Ising triangular-lattice fragment of six spins with a uniform cavity mode

With Pauli matrices X, Y, Z, and no cut-off on the quanta, whose energy is the unit,
H = h + a†a + gV(a + a†), g = 0.3,
h = X₁ + X₂ + X₃ + X₄ + X₅ + X₆ − 0.5(Z₁Z₂ + Z₂Z₃ + Z₃Z₄ + Z₃Z₅ + Z₃Z₆ + Z₄Z₅ + Z₅Z₆),
V = Z₁ + Z₂ + Z₃ + Z₄ + Z₅ + Z₆.
Enclose the lowest energy E.

Bounds are rounded outwards (lower ones down, upper ones up). Gaps come from the printed numbers.

h has the lowest level −6.565. With |A|² = A†A, dropping |a + gV|² leaves h − 0.09V² ≥ −8.364, where
V² = 6 + 2(Z₁Z₂ + Z₁Z₃ + Z₁Z₄ + Z₁Z₅ + Z₁Z₆ + Z₂Z₃ + Z₂Z₄ + Z₂Z₅ + Z₂Z₆ + Z₃Z₄ + Z₃Z₅ + Z₃Z₆ + Z₄Z₅ + Z₄Z₆ + Z₅Z₆).
The bound ignores the commutators
C = [h, V] = −2i(Y₁ + Y₂ + Y₃ + Y₄ + Y₅ + Y₆),
D = [V, C] = −4(X₁ + X₂ + X₃ + X₄ + X₅ + X₆),
C†C = 24 + 8(Y₁Y₂ + Y₁Y₃ + Y₁Y₄ + Y₁Y₅ + Y₁Y₆ + Y₂Y₃ + Y₂Y₄ + Y₂Y₅ + Y₂Y₆ + Y₃Y₄ + Y₃Y₅ + Y₃Y₆ + Y₄Y₅ + Y₄Y₆ + Y₅Y₆).

Eigenstates have ⟨[H, Va]⟩ = ⟨(C − V)a − gV²⟩ = 0. Adding cg times this and its adjoint turns the square into |a + g(1 − c)V − gcC|², and leaves h − g²[(1 + c²)V² − c(1 − c)D + c²C†C]. Its lowest level, a lower bound on E for any c, is at least −8.331 at c = 0.03, −8.314 at 0.05, −8.290 at 0.1, −8.293 at 0.15 and −8.324 at 0.2 (near the best of eleven values tried, 30 ms in all). For c = 0.1 the operator is
h − 0.0909V² + 0.0081D − 0.0009C†C = −0.567 + 0.9676(X₁ + X₂ + X₃ + X₄ + X₅ + X₆) − 0.0072(Y₁Y₂ + Y₁Y₃ + Y₁Y₄ + Y₁Y₅ + Y₁Y₆ + Y₂Y₃ + Y₂Y₄ + Y₂Y₅ + Y₂Y₆ + Y₃Y₄ + Y₃Y₅ + Y₃Y₆ + Y₄Y₅ + Y₄Y₆ + Y₅Y₆) − 0.6818(Z₁Z₂ + Z₂Z₃ + Z₃Z₄ + Z₃Z₅ + Z₃Z₆ + Z₄Z₅ + Z₅Z₆) − 0.1818(Z₁Z₃ + Z₁Z₄ + Z₁Z₅ + Z₁Z₆ + Z₂Z₄ + Z₂Z₅ + Z₂Z₆ + Z₄Z₆).

The adiabatic bound works with the coordinate q = (a + a†)/2 instead. The zero-point energy of an oscillator of frequency κ gives a†a ≥ (1 − κ²)q² − (1 − κ)/2, and what is left can be minimized at each q. The lowest level of h + 0.6qV is concave in q, so it lies above its chords, and its slope is at most 3.6 in size. At q = 0, ±0.4, …, ±2.4 it is at least −6.566, −7.205, −8.263, −9.444, −10.691, −11.98, −13.299. With κ = 0.1 the worst piece is −5.535 − 3.2225q + 0.99q² − 0.45, at q ≈ 1.628, so E ≥ −8.608. A finer and wider grid gives −8.606 at κ = 0.1, and a coherent state at q = 1.6 gives E ≤ −8.130.

Ritz gives −7.155 with 1 quantum, −7.540 with 2, −7.966 with 4 and −8.1560 with 8. From below, E ≥ x if every 64×64 pivot Fₙ = h + n − x − (n + 1)g²VFₙ₊₁⁻¹V is positive, where a completed square shows Fₙ ≥ n/2 for large n. With that and Ritz at 28 quanta, E is in [−8.1627754, −8.1627753] (0.2 s). Relative to the shift from h's level (≈ 1.60) the gaps are 13% (square), 8.0% (commutator) and 28% (adiabatic).

uncertified means | h | V² | D | C†C
lowest level at c = 0 | −5.99 | 26.35 | 13.86 | 12.70
at c = 0.1 | −5.91 | 27.19 | 13.19 | 13.77
Ritz state, with ⟨a†a⟩ ≈ 2.4 | −5.65 | 28.85 | 11.46 | 22.07

As g varies, with the lower bounds on the left:
g | square | commutator (c) | adiabatic (κ) | E | coherent state
0.075 | −6.642 | −6.629 (0.25) | −6.666 (0.82) | [−6.610, −6.609] | −6.565
0.15 | −6.899 | −6.851 (0.2) | −6.973 (0.45) | [−6.775, −6.774] | −6.621
0.225 | −7.426 | −7.350 (0.15) | −7.573 (0.2) | [−7.209, −7.208] | −7.125
0.3 | −8.364 | −8.290 (0.1) | −8.606 (0.1) | [−8.163, −8.162] | −8.130
0.45 | −11.769 | −11.720 (0.05) | −12.130 (0.05) | [−11.652, −11.651] | −11.637
0.6 | −17.099 | −17.065 (0.03) | −17.511 (0) | [−17.018, −17.017] | −17.009